A lower bound worked in full for HCAs, (4e, 4o)

The model geometry is linear, with these bond lengths in Å: C–As 1.64; C–H 1.09. H is the Coulomb Hamiltonian of 4 electrons in the 4 natural orbitals of a ¹A₁ CASSCF/cc-pVDZ solution, with 18 inner orbitals (11 a₁, 1 a₂, 3 b₁, 3 b₂) kept full.

Orbitals (C2v labels; main atomic weights):
1 (b₁), 2 (b₂): π(C–As); As 4p 50%, C 2p 49%
3 (b₁), 4 (b₂): π*(C–As); C 2p 51%, As 4p 49%

With E_pq = Σ_σ a†_pσ a_qσ, and leaving out the constant energy of the nuclei and inner orbitals, H = Σ h_pq E_pq + ½ Σ (pq|rs)(E_pq E_rs − δ_qr E_ps). The integrals below, rounded to whole millihartrees (mEh), define this finite model, whose lower bounds say nothing about the continuum. Those not related to them by permutation symmetry are zero.
h₁₁ = −1438, h₂₂ = −1438, h₃₃ = −1221, h₄₄ = −1221, h₁₃ = −130, h₂₄ = 130
(11|11) = 387, (22|22) = 387, (33|33) = 411, (44|44) = 411, (11|22) = 355, (11|33) = 388, (11|44) = 358, (22|33) = 358, (22|44) = 388, (33|44) = 377
(12|12) = 16, (13|13) = 119, (14|14) = 12, (23|23) = 12, (24|24) = 119, (34|34) = 17
(11|13) = 47, (11|24) = −44, (12|14) = −1, (12|23) = 1, (12|34) = −15, (13|22) = 44, (13|24) = −95, (13|33) = 60, (13|44) = 55, (14|23) = −12, (14|34) = 2, (22|24) = −47, (23|34) = −2, (24|33) = −55, (24|44) = −60

Enclose its lowest singlet energy E by a trial state and a certificate short enough to check.

Energy bounds are rounded outwards (lower ones down, upper ones up), and floors on eigenvalues are rounded down. Gaps come from the printed energies.

The determinant Φ with occupations |2200⟩ has E₀ = 2h₁₁ + 2h₂₂ + (11|11) + (22|22) + 4(11|22) − 2(12|12) = −3590. These orthogonal functions have its spin:
E₃₁E₄₂Φ, with squared norm 4 and coupling to Φ 4(13|24) − 2(14|23) = −356
E₃₁²Φ/2, with coupling to Φ (13|13) = 119, lies −2h₁₁ + 2h₃₃ − (11|11) + (33|33) − 4(11|22) + 4(22|33) + 2(12|12) − 2(23|23) = 478 above it
E₄₂²Φ/2, with coupling to Φ (24|24) = 119
E₃₁²E₄₂²Φ/4, with coupling to Φ 0
On Φ and these, H − E₀ has the lower triangle [0; −356, 2822; 119, −350, 478; 119, −350, 0, 478; 0, −356, 119, 119, 1002]. The coefficients 1, 0.08, −0.18, −0.18, 0.07 give E ≤ −3590 − 78.5198/1.0953 ≤ −3661.68. Full CI, which is numerically exact, gives E ≤ −3664.703, so the correlation energy E₀ − E is 74.703 mEh.

On 4 electrons, H is a sum over pairs of K = (h + h′)/3 + v, where h and h′ act on the pair's two electrons and v is their repulsion. A singlet has on average 3 singlet and 3 triplet pairs. Each costs at least K's lowest eigenvalue for its spin (the D condition). The normalized pair 11 has 2×(−1438)/3 + 387 = −571.7, and 12 has (−1438 − 1438)/3 + 355 ± 16. Here are K's blocks, as rounded lower triangles, each with a floor on its eigenvalues that was proved by exact elimination.
Singlet 11, 13, 22, 24, 33, 44: [−571.7; 5.2, −379.3; 16.0, 1.4, −571.7; −1.4, −27.0, −5.2, −379.3; 119.0, 23.6, 12.0, −2.8, −403.0; 12.0, 2.8, 119.0, −23.6, 17.0, −403.0] ≥ −640.0
Singlet 12, 14, 23, 34: [−587.7; −1.7, −516.3; 1.7, −110.0, −516.3; −107.0, 13.7, −13.7, −420.0] ≥ −640.0
Triplet 12, 14, 23, 34: [−619.7; 0.3, −540.3; 0.3, 80.0, −540.3; −83.0, 9.7, 9.7, −454.0] ≥ −654.3
Triplet 13, 24: [−617.3; −3.0, −617.3] ≥ −620.4
So E ≥ −3×640.0 − 3×654.3 = −3882.9, a gap of 292% of the correlation energy.

Holes give the Q condition. The full shell has the Fock elements F₁₁ = −1438 + 387 + 2×355 − 16 + 2×388 − 119 + 2×358 − 12 = 1004, F₂₂ = −1438 + 387 + 2×355 − 16 + 2×358 − 12 + 2×388 − 119 = 1004, F₃₃ = −1221 + 411 + 2×388 − 119 + 2×358 − 12 + 2×377 − 17 = 1288, F₄₄ = −1221 + 411 + 2×358 − 12 + 2×388 − 119 + 2×377 − 17 = 1288, F₁₃ = 172 and F₂₄ = −172, and the energy tr(h + F) = −734. Its 4 holes have −F for h and the same repulsion, and form 3 singlet and 3 triplet pairs.
Singlet 11, 13, 22, 24, 33, 44: [−282.3; −14.6, −257.0; 16.0, 1.4, −282.3; −1.4, −27.0, 14.6, −257.0; 119.0, 3.8, 12.0, −2.8, −447.7; 12.0, 2.8, 119.0, −3.8, 17.0, −447.7] ≥ −517.4
Singlet 12, 14, 23, 34: [−298.3; 12.3, −394.0; −12.3, −110.0, −394.0; −107.0, −0.3, 0.3, −464.7] ≥ −517.3
Triplet 12, 14, 23, 34: [−330.3; 14.3, −418.0; 14.3, 80.0, −418.0; −83.0, −4.3, −4.3, −498.7] ≥ −532.8
Triplet 13, 24: [−495.0; −3.0, −495.0] ≥ −498.0
So E ≥ −734 − 3×517.4 − 3×532.8 = −3884.6, a gap of 294%.

Subtracting squares first does better. Let γ_pq = ⟨E_pq⟩ and Γ_pq,rs = Σ_στ ⟨a†_pσ a†_qτ a_sτ a_rσ⟩ = Γ_qp,sr = Γ_rs,pq in a real state, so that ⟨H⟩ = Σ h_pq γ_pq + ½ Σ (pr|qs) Γ_pq,rs. ‖B‖² is ⟨B†B⟩ summed over any spin components, P†_pq = a†_p↑a†_q↓ + a†_q↑a†_p↓ (one term if p = q), and σ_pq = a†_p σ a_q with Pauli's matrices.
s₁ = ‖E₂₄ − 0.59E₁₃ + 0.29E₄₂ − 0.29E₃₁‖² = 0.0841γ₁₁ + 0.0841γ₂₂ + 0.3481γ₃₃ + γ₄₄ + 0.4322Γ₁₃,₃₁ + 1.0841Γ₂₄,₄₂ + 0.3422Γ₁₁,₃₃ − 0.9222Γ₁₂,₃₄ − 1.3482Γ₁₄,₃₂ + 0.58Γ₂₂,₄₄
s₂ = ‖E₁₃ + 0.19E₃₁ − 0.17E₄₂ + 0.13E₄₄‖² = 0.0361γ₁₁ + 0.0289γ₂₂ + γ₃₃ + 0.0169γ₄₄ − 0.0442γ₂₄ + 1.0361Γ₁₃,₃₁ + 0.0289Γ₂₄,₄₂ + 0.0169Γ₄₄,₄₄ + 0.38Γ₁₁,₃₃ − 0.34Γ₁₂,₃₄ − 0.0646Γ₁₄,₃₂ + 0.3094Γ₁₄,₃₄ − 0.0442Γ₂₄,₄₄
s₃ = ‖P†₂₂ + 0.98P†₁₁ + 0.24P†₃₃ + 0.24P†₄₄‖² = 2.0756 − 0.9604γ₁₁ − γ₂₂ − 0.0576γ₃₃ − 0.0576γ₄₄ + 0.4802Γ₁₁,₁₁ + 0.5Γ₂₂,₂₂ + 0.0288Γ₃₃,₃₃ + 0.0288Γ₄₄,₄₄ + 0.98Γ₁₁,₂₂ + 0.2352Γ₁₁,₃₃ + 0.2352Γ₁₁,₄₄ + 0.24Γ₂₂,₃₃ + 0.24Γ₂₂,₄₄ + 0.0576Γ₃₃,₄₄
s₄ = ‖σ₂₄ − 0.94σ₁₃ − 0.25σ₄₂ + 0.24σ₃₁‖² = 0.1728γ₁₁ + 0.1875γ₂₂ + 2.6508γ₃₃ + 3γ₄₄ − 1.8824Γ₁₃,₁₃ − 0.9412Γ₁₃,₃₁ − 2.125Γ₂₄,₂₄ − 1.0625Γ₂₄,₄₂ + 1.3536Γ₁₁,₃₃ − 0.95Γ₁₂,₃₄ − 1.9Γ₁₂,₄₃ + 4Γ₁₄,₂₃ + 2Γ₁₄,₃₂ + 1.5Γ₂₂,₄₄
s₅ = ‖E₁₂ − 0.97E₂₁ − 0.76E₃₄ + 0.73E₄₃‖² = 0.9409γ₁₁ + γ₂₂ + 0.5329γ₃₃ + 0.5776γ₄₄ + 1.9409Γ₁₂,₂₁ + 1.1105Γ₃₄,₄₃ − 1.94Γ₁₁,₂₂ + 2.9344Γ₁₃,₂₄ − 2.9362Γ₁₄,₂₃ − 1.1096Γ₃₃,₄₄
s₆ = ‖E₂₃ − 0.95E₁₄ + 0.03E₁₂‖² = 0.0009γ₂₂ + γ₃₃ + 0.9025γ₄₄ − 0.057γ₂₄ + 0.0009Γ₁₂,₂₁ + 0.9025Γ₁₄,₄₁ + Γ₂₃,₃₂ − 0.057Γ₁₂,₄₁ + 0.06Γ₁₃,₂₂ − 1.9Γ₁₃,₄₂
s₇ = ‖E₁₄ + 0.98E₂₃ − 0.82E₁₂‖² = 0.6724γ₂₂ + 0.9604γ₃₃ + γ₄₄ − 1.64γ₂₄ + 0.6724Γ₁₂,₂₁ + Γ₁₄,₄₁ + 0.9604Γ₂₃,₃₂ − 1.64Γ₁₂,₄₁ − 1.6072Γ₁₃,₂₂ + 1.96Γ₁₃,₄₂
s₈ = ‖E₂₁ + 0.97E₁₂ − 0.88E₄₃ − 0.85E₃₄‖² = γ₁₁ + 0.9409γ₂₂ + 0.7744γ₃₃ + 0.7225γ₄₄ + 1.9409Γ₁₂,₂₁ + 1.4969Γ₃₄,₄₃ + 1.94Γ₁₁,₂₂ − 3.4072Γ₁₃,₂₄ − 3.409Γ₁₄,₂₃ + 1.496Γ₃₃,₄₄
s₉ = ‖E₁₁ − E₂₂ − 0.97E₄₄ + 0.95E₃₃‖² = γ₁₁ + γ₂₂ + 0.9025γ₃₃ + 0.9409γ₄₄ + Γ₁₁,₁₁ − 2Γ₁₂,₁₂ + 1.9Γ₁₃,₁₃ − 1.94Γ₁₄,₁₄ + Γ₂₂,₂₂ − 1.9Γ₂₃,₂₃ + 1.94Γ₂₄,₂₄ + 0.9025Γ₃₃,₃₃ − 1.843Γ₃₄,₃₄ + 0.9409Γ₄₄,₄₄

In ⟨H⟩ − 153.4s₁ − 95s₂ − 25s₃ − 9s₄ − 12s₅ − 36.2s₆ − 1.1s₇ − 7s₈ − 7s₉, these coefficients change:
constant: −2.0756×25 = −51.89
γ₁₁: −1438 − 0.0841×153.4 − 0.0361×95 + 0.9604×25 − 0.1728×9 − 0.9409×12 − 7 − 7 ≈ −1457.17
γ₂₂: −1438 − 0.0841×153.4 − 0.0289×95 + 25 − 0.1875×9 − 12 − 0.0009×36.2 − 0.6724×1.1 − 0.9409×7 − 7 ≈ −1456.69
γ₃₃: −1221 − 0.3481×153.4 − 95 + 0.0576×25 − 2.6508×9 − 0.5329×12 − 36.2 − 0.9604×1.1 − 0.7744×7 − 0.9025×7 ≈ −1447.21
γ₄₄: −1221 − 153.4 − 0.0169×95 + 0.0576×25 − 3×9 − 0.5776×12 − 0.9025×36.2 − 1.1 − 0.7225×7 − 0.9409×7 ≈ −1453.91
γ₂₄: 260 + 0.0442×95 + 0.057×36.2 + 1.64×1.1 ≈ 268.07
Γ₁₁,₁₁: 193.5 − 0.4802×25 − 7 ≈ 174.5
Γ₁₂,₁₂: 355 + 2×7 = 369
Γ₁₂,₂₁: 16 − 1.9409×12 − 0.0009×36.2 − 0.6724×1.1 − 1.9409×7 ≈ −21.65
Γ₁₃,₁₃: 388 + 1.8824×9 − 1.9×7 ≈ 391.64
Γ₁₃,₃₁: 119 − 0.4322×153.4 − 1.0361×95 + 0.9412×9 ≈ −37.26
Γ₁₄,₁₄: 358 + 1.94×7 = 371.58
Γ₁₄,₄₁: 12 − 0.9025×36.2 − 1.1 ≈ −21.77
Γ₂₂,₂₂: 193.5 − 0.5×25 − 7 = 174
Γ₂₃,₂₃: 358 + 1.9×7 = 371.3
Γ₂₃,₃₂: 12 − 36.2 − 0.9604×1.1 ≈ −25.26
Γ₂₄,₂₄: 388 + 2.125×9 − 1.94×7 ≈ 393.55
Γ₂₄,₄₂: 119 − 1.0841×153.4 − 0.0289×95 + 1.0625×9 ≈ −40.48
Γ₃₃,₃₃: 205.5 − 0.0288×25 − 0.9025×7 ≈ 198.46
Γ₃₄,₃₄: 377 + 1.843×7 ≈ 389.9
Γ₃₄,₄₃: 17 − 1.1105×12 − 1.4969×7 ≈ −6.8
Γ₄₄,₄₄: 205.5 − 0.0169×95 − 0.0288×25 − 0.9409×7 ≈ 196.59
Γ₁₁,₂₂: 16 − 0.98×25 + 1.94×12 − 1.94×7 = 1.2
Γ₁₁,₃₃: 119 − 0.3422×153.4 − 0.38×95 − 0.2352×25 − 1.3536×9 ≈ 12.34
Γ₁₁,₄₄: 12 − 0.2352×25 = 6.12
Γ₁₂,₃₄: −190 + 0.9222×153.4 + 0.34×95 + 0.95×9 ≈ −7.68
Γ₁₂,₄₁: −2 + 0.057×36.2 + 1.64×1.1 ≈ 1.87
Γ₁₂,₄₃: −24 + 1.9×9 = −6.9
Γ₁₃,₂₂: 2 − 0.06×36.2 + 1.6072×1.1 ≈ 1.6
Γ₁₃,₂₄: −30 − 2.9344×12 + 3.4072×7 ≈ −41.36
Γ₁₃,₄₂: −24 + 1.9×36.2 − 1.96×1.1 ≈ 42.62
Γ₁₄,₂₃: −30 − 4×9 + 2.9362×12 + 3.409×7 ≈ −6.9
Γ₁₄,₃₂: −190 + 1.3482×153.4 + 0.0646×95 − 2×9 ≈ 4.95
Γ₁₄,₃₄: 110 − 0.3094×95 ≈ 80.61
Γ₂₂,₃₃: 12 − 0.24×25 = 6
Γ₂₂,₄₄: 119 − 0.58×153.4 − 0.24×25 − 1.5×9 ≈ 10.53
Γ₂₄,₄₄: −120 + 0.0442×95 ≈ −115.8
Γ₃₃,₄₄: 17 − 0.0576×25 + 1.1096×12 − 1.496×7 ≈ 18.4
Sharing each, unrounded, among its equal moments gives new integrals, and a new K.
Singlet 11, 13, 22, 24, 33, 44: [−622.45; 5.19, −613.74; 1.20, 1.13, −623.13; −1.41, 0.63, −3.28, −617.14; 12.34, 23.57, 6.00, −2.83, −567.88; 6.12, 2.83, 10.53, −18.70, 18.40, −576.10] ≥ −625.98
Singlet 12, 14, 23, 34: [−623.94; 1.61, −620.55; 1.67, −0.98, −621.92; −7.29, −1.03, −12.32, −583.94] ≥ −625.91
Triplet 12, 14, 23, 34: [−580.64; −0.26, −577.01; 0.33, −5.93, −571.41; −0.39, −5.03, 8.32, −570.33] ≥ −580.81
Triplet 13, 24: [−539.22; −41.99, −536.17] ≥ −579.72
So E ≥ −51.89 − 3×625.98 − 3×580.81 = −3672.26, a gap of 10%, and with the short trial state −3672.26 ≤ E ≤ −3661.68.

What each square buys, with the weights optimized afresh each time:
square | E ≥ with those up to it | E ≥ with all but it
s₁ | −3723.2 | −3861.1
s₂ | −3710.2 | −3699.9
s₃ | −3692.8 | −3677.8
s₄ | −3684.7 | −3683.8
s₅ | −3681.1 | −3679.9
s₆ | −3679.0 | −3679.3
s₇ | −3678.0 | −3671.6
s₈ | −3677.9 | −3678.0
s₉ | −3671.1 | −3677.9

A semidefinite program over all squares of aa, a†a† and a†a (DQG) certifies −3668.04 (a gap of 4.5%, in 0.03 s). Adding T1 and T2′, the sums of two squares of cubic operators whose three-electron terms cancel, gives −3665.747 (a gap of 1.4%, in 0.07 s).